Density-matrix bounds for H₃PPH₂⁺ as the P1–P2 bond stretches, (8e, 8o)

The model geometry is Cs, with these bond lengths in Å: P1–P2 2.21; P1–H1, P1–H2 1.42; P2–H3, P2–H5 1.40; P2–H4 1.41. Angles: H4–P2–P1 119°, H3–P2–P1 110°, H1–P1–P2 91°. Dihedrals: H4–P2–P1–H1 47°, H3–P2–P1–H1 −75°, H5–P2–P1–H1 169°. From there P1–P2 is set to r = 2.21, 2.7, 3.2, 3.8, 4.4 and 5.5 Å, the pieces moving rigidly. At each point H is the Coulomb Hamiltonian of 8 electrons in the 8 natural orbitals of a ¹A′ CASSCF/cc-pVDZ solution, with 13 inner orbitals (10 a′, 3 a″) kept full. This finite model is defined by its integrals in double precision, and its lower bounds say nothing about the continuum.

Orbitals at 2.21 Å (Cs labels; main atomic weights):
1 (a′): σ(P–P, P–H); P1 3p 36%, P2 3p 23%, P2 3s 14%
2 (a′): σ(P2–H4); H4 1s 31%, P2 3p 21%, P1 3p 20%
3 (a′): σ(P1–P2); P2 3p 37%, P1 3p 34%
4 (a″): σ(P1–H1, P1–H2); H1/H2 1s 51%, P1 3p 47%
5 (a′): σ*(P1–P2, P2–H4); P1 3p 32%, H4 1s 25%, P2 3p 16%
6 (a″): σ*(P1–H1, P1–H2); H1/H2 1s 48%, P1 3p 48%
7 (a′): σ*(P1–H1, P1–H2); H1/H2 1s 45%, P1 3p 27%
8 (a′): σ*(P1–P2, P2–H4); P2 3p 40%, H4 1s 24%, non-valence 10%

E(r) is H's lowest singlet eigenvalue, in millihartree (mEh) from −684.122 hartree. The correlation energy will mean its depth below the restricted Hartree–Fock solution of H that is reached from Φ, the closed-shell determinant of these orbitals with most weight in that state. How do the lower bounds hold up along this path, and do MP2 or coupled cluster fall below them?

Energy bounds are rounded outwards (lower ones down, upper ones up), and MP2, CCSD and CCSD(T) energies towards E. The bounds' gaps, and the percentages that follow, come from the printed numbers.

⟨H⟩ is linear in the one- and two-electron density matrices (the moments), so its minimum under conditions that every state obeys is a lower bound, here certified in interval arithmetic. The minimizing moments are called the optimum. With annihilators a, occupations n = a†a and their total N, ⟨B†B⟩ ≥ 0 for any linear combination B of monomials aa (D), a†a† (Q) or a†a (G). For aaa (T1) or a†aa (T2), the three-electron terms cancel in ⟨B†B + BB†⟩ ≥ 0. The moments are spin-invariant, and obey the sum rules ⟨X(N − 8)⟩ = ⟨XS_z⟩ = 0 for X = 1 or a†a.

Full CI gives the trial state Ψ (¹A′), which is numerically exact, so the gaps below are the lower bounds' own slack.
r | natural occupations | weight of Φ | correlation energy | E ≤
2.21 Å | 1.98 1.98 1.98 1.97 0.03 0.02 0.02 0.02 | 0.96 | 58.7 | −58.353
2.7 Å | 1.98 1.98 1.97 1.95 0.05 0.02 0.02 0.02 | 0.94 | 65.5 | −39.267
3.2 Å | 1.98 1.98 1.97 1.91 0.09 0.02 0.02 0.02 | 0.92 | 70.2 | −4.962
3.8 Å | 1.98 1.98 1.97 1.86 0.14 0.02 0.02 0.02 | 0.90 | 73.4 | 27.983
4.4 Å | 1.98 1.98 1.97 1.68 0.32 0.02 0.02 0.02 | 0.81 | 84.6 | 49.337
5.5 Å | 1.98 1.98 1.97 1.13 0.87 0.02 0.02 0.02 | 0.54 | 115 | 58.956

Lower bounds, with each gap as a share of the correlation energy:
r | DQ | DQG | DQG+T1 | DQG+T1+T2
2.21 Å | −146.2 (150%) | −62.63 (7.3%) | −59.056 (1.2%) | −58.384 (0.053%)
2.7 Å | −264 (343%) | −43.44 (6.4%) | −39.909 (0.98%) | −39.305 (0.058%)
3.2 Å | −383 (539%) | −9.77 (6.8%) | −5.576 (0.87%) | −4.999 (0.053%)
3.8 Å | −488 (703%) | 21.63 (8.7%) | 27.358 (0.85%) | 27.944 (0.053%)
4.4 Å | −602 (770%) | 41.45 (9.3%) | 48.612 (0.86%) | 49.283 (0.064%)
5.5 Å | −728 (684%) | 52.99 (5.2%) | 58.546 (0.36%) | 58.948 (0.0070%)
mean seconds | 0.2 | 0.4 | 0.9 | 6.4

Next is the DQG optimum, uncertified. An eigenvalue is the least value of a condition's mean square over B with coefficients of norm 1 (– if above −10⁻⁵).
r | DQG gap | largest difference from Ψ's occupations | T1 eigenvalue | T2 eigenvalue | gap closed by T1
2.21 Å | 4.277 | 0.0029 | −0.0033 | −0.0048 | 84%
2.7 Å | 4.173 | 0.0036 | −0.0040 | −0.0060 | 85%
3.2 Å | 4.808 | 0.0078 | −0.0054 | −0.011 | 87%
3.8 Å | 6.353 | 0.012 | −0.0084 | −0.017 | 90%
4.4 Å | 7.887 | 0.016 | −0.011 | −0.020 | 91%
5.5 Å | 5.966 | 0.045 | −0.012 | −0.013 | 93%

At 2.21 Å, Ψ has the leading weights |22220000⟩ 0.957, |22200200⟩ 0.0049, |21210110⟩ 0.0034 (digits are occupations of that point's natural orbitals, in order). The DQG optimum violates T1, for example on orbitals 4 [σ(P1–H1, P1–H2)], 5 [σ*(P1–P2, P2–H4)] and 6, 7 [σ*(P1–H1, P1–H2)]. Take B₁ = a₆↑a₅↑a₄↑ and B₂ = a₇↑a₆↑a₄↑ (braces are anticommutators).
rounded mean of | Ψ | DQG
{B₁†, B₁} = n₄↑n₅↑n₆↑ + (1−n₄↑)(1−n₅↑)(1−n₆↑) = 1 − n₄↑ − n₅↑ − n₆↑ + n₄↑n₅↑ + n₄↑n₆↑ + n₅↑n₆↑ | 0.0042 | 0.0038
{B₂†, B₂} = n₄↑n₆↑n₇↑ + (1−n₄↑)(1−n₆↑)(1−n₇↑) | 0.0009 | 0.0007
{B₁†, B₂} = −[n₄↑n₆↑ − (1−n₄↑)(1−n₆↑)]a†₅↑a₇↑ = (1 − n₄↑ − n₆↑)a†₅↑a₇↑ | 0.0018 | 0.0025
In the last column the cross term's size exceeds the Cauchy–Schwarz limit √(0.0038×0.0007) = 0.0016. For B = B₁ − 2B₂, ⟨B†B + BB†⟩ = 0.0038 + 4×0.0007 − 4×0.0025 = −0.0034, against 0.0006 in Ψ. Alone, this 2×2 block gives E ≥ −62.59, closing 0.9% of the gap.

That optimum also violates T2, for example on orbitals 1 [σ(P–P, P–H)], 5 [σ*(P1–P2, P2–H4)] and 6, 7 [σ*(P1–H1, P1–H2)]. Take B₁ = a†₅↓a₆↑a₁↑, B₂ = a†₇↓a₆↑a₁↑ and B₃ = a†₆↓a₇↑a₁↑.
rounded mean of | Ψ | DQG
{B₁†, B₁} = n₁↑(1−n₅↓)n₆↑ + (1−n₁↑)n₅↓(1−n₆↑) = n₅↓ − n₁↑n₅↓ + n₁↑n₆↑ − n₅↓n₆↑ | 0.0124 | 0.0129
{B₂†, B₂} = n₁↑n₆↑(1−n₇↓) + (1−n₁↑)(1−n₆↑)n₇↓ | 0.0087 | 0.0112
{B₃†, B₃} = n₁↑(1−n₆↓)n₇↑ + (1−n₁↑)n₆↓(1−n₇↑) | 0.0052 | 0.0030
{B₁†, B₂} = −[n₁↑n₆↑ − (1−n₁↑)(1−n₆↑)]a†₇↓a₅↓ = (1 − n₁↑ − n₆↑)a†₇↓a₅↓ | −0.0026 | −0.0028
{B₁†, B₃} = [n₁↑ + (1−n₁↑)]a†₆↑a†₆↓a₇↑a₅↓ = a†₆↑a†₆↓a₇↑a₅↓ | −0.0019 | −0.0020
{B₂†, B₃} = −[n₁↑ + (1−n₁↑)]a†₆↑a†₆↓a₇↓a₇↑ = −a†₆↑a†₆↓a₇↓a₇↑ | −0.0049 | −0.0061
For B = B₁ + 2B₂ + 3B₃, the last column gives ⟨B†B + BB†⟩ = 0.0129 + 4×0.0112 + 9×0.0030 − 4×0.0028 − 6×0.0020 − 12×0.0061 = −0.0117, against 0.0134 in Ψ. Alone, this 3×3 block gives E ≥ −62.60, closing 0.7% of the gap.

At 4.4 Å, where the DQG gap is largest in mEh, Ψ has the leading weights |22220000⟩ 0.810, |22202000⟩ 0.154, |21120110⟩ 0.0079. The DQG optimum violates T2, for example on orbitals 1 [σ(P2–H4)], 5 [σ*(P1–P2)] and 8 [σ*(P2–H4)]. For B = a†₅↓a₈↑a₁↑, {B†, B} = n₁↑(1−n₅↓)n₈↑ + (1−n₁↑)n₅↓(1−n₈↑) = n₅↓ − n₁↑n₅↓ + n₁↑n₈↑ − n₅↓n₈↑ has the mean 0.001 in Ψ, but −0.010 in that optimum. Alone, this inequality gives E ≥ 43.35, closing 24% of the gap.

That optimum also violates T1, for example on orbitals 1 [σ(P2–H4)], 4 [σ(P1–P2)] and 8 [σ*(P2–H4)]. For B = a₈↓a₄↑a₁↑, {B†, B} = n₁↑n₄↑n₈↓ + (1−n₁↑)(1−n₄↑)(1−n₈↓) = 1 − n₁↑ − n₄↑ − n₈↓ + n₁↑n₄↑ + n₁↑n₈↓ + n₄↑n₈↓ has the mean 0.001 in Ψ, but −0.010 in that optimum. Alone, this inequality gives E ≥ 43.15, closing 22% of the gap.

At 5.5 Å, Ψ has the leading weights |22220000⟩ 0.543, |22202000⟩ 0.421, |21120110⟩ 0.0054. The DQG optimum violates T1, for example on orbitals 1 [σ(P2–H4)], 4 [σ(P1–P2)], 5 [σ*(P1–P2)] and 8 [σ*(P2–H4)]. Take B₁ = a₈↑a₅↑a₁↓ and B₂ = a₈↑a₄↑a₁↓.
rounded mean of | Ψ | DQG
{B₁†, B₁} = n₁↓n₅↑n₈↑ + (1−n₁↓)(1−n₅↑)(1−n₈↑) = 1 − n₁↓ − n₅↑ − n₈↑ + n₁↓n₅↑ + n₁↓n₈↑ + n₅↑n₈↑ | 0.000 | 0.007
{B₂†, B₂} = n₁↓n₄↑n₈↑ + (1−n₁↓)(1−n₄↑)(1−n₈↑) | 0.000 | −0.002
{B₁†, B₂} = [n₁↓n₈↑ − (1−n₁↓)(1−n₈↑)]a†₅↑a₄↑ = −(1 − n₁↓ − n₈↑)a†₅↑a₄↑ | 0.000 | −0.010
The last column's −0.002 for B₂ is already impossible, and the cross term makes it worse. For B = B₁ + B₂, ⟨B†B + BB†⟩ = 0.007 − 0.002 − 2×0.010 = −0.015, against 0.000 in Ψ. Alone, this 2×2 block, the better of two tried, gives E ≥ 54.22, closing 21% of the gap.

MP2, CCSD (iterated from the CISD amplitudes) and CCSD(T) are floating-point values for the same H, on the restricted Hartree–Fock solution that Φ relaxes to. A value below a lower bound is marked with the first rung that shows it. Unmarked values lie above E.
r | HOMO–LUMO gap (hartree) | MP2 | CCSD | CCSD(T)
2.21 Å | 0.79 | −38.3 | −58.275 | −58.326
2.7 Å | 0.56 | −15.9 | −39.092 | −39.211
3.2 Å | 0.42 | 21.0 | −4.61 | −4.881
3.8 Å | 0.32 | 55.6 | 28.68 | 28.014
4.4 Å | 0.22 | 84.5 | 51.01 | 48.09 < DQG+T1
5.5 Å | 0.12 | 119.1 | 60.92 | 9.1 < DQG
CCSD(T) is below this H's exact energy at 4.4 Å and 5.5 Å, at 5.5 Å by at least 58.948 − 9.1 = 49.848 mEh (43% of the correlation energy).

One point's lower bound and another's upper bound enclose E(5.5 Å) − E(2.21 Å), which the trial energies put at 117.309.
conditions | at least | at most | width over that
DQG | 52.99 − (−58.353) = 111.343 | 58.956 − (−62.63) = 121.586 | 8.7%
DQG+T1 | 58.546 − (−58.353) = 116.899 | 58.956 − (−59.056) = 118.012 | 0.95%
DQG+T1+T2 | 58.948 − (−58.353) = 117.301 | 58.956 − (−58.384) = 117.34 | 0.033%
DQG proves that 2.21 Å is the lowest of these points in this orbital space, whereas DQ cannot rule out 2.7 Å, 3.2 Å, 3.8 Å, 4.4 Å or 5.5 Å.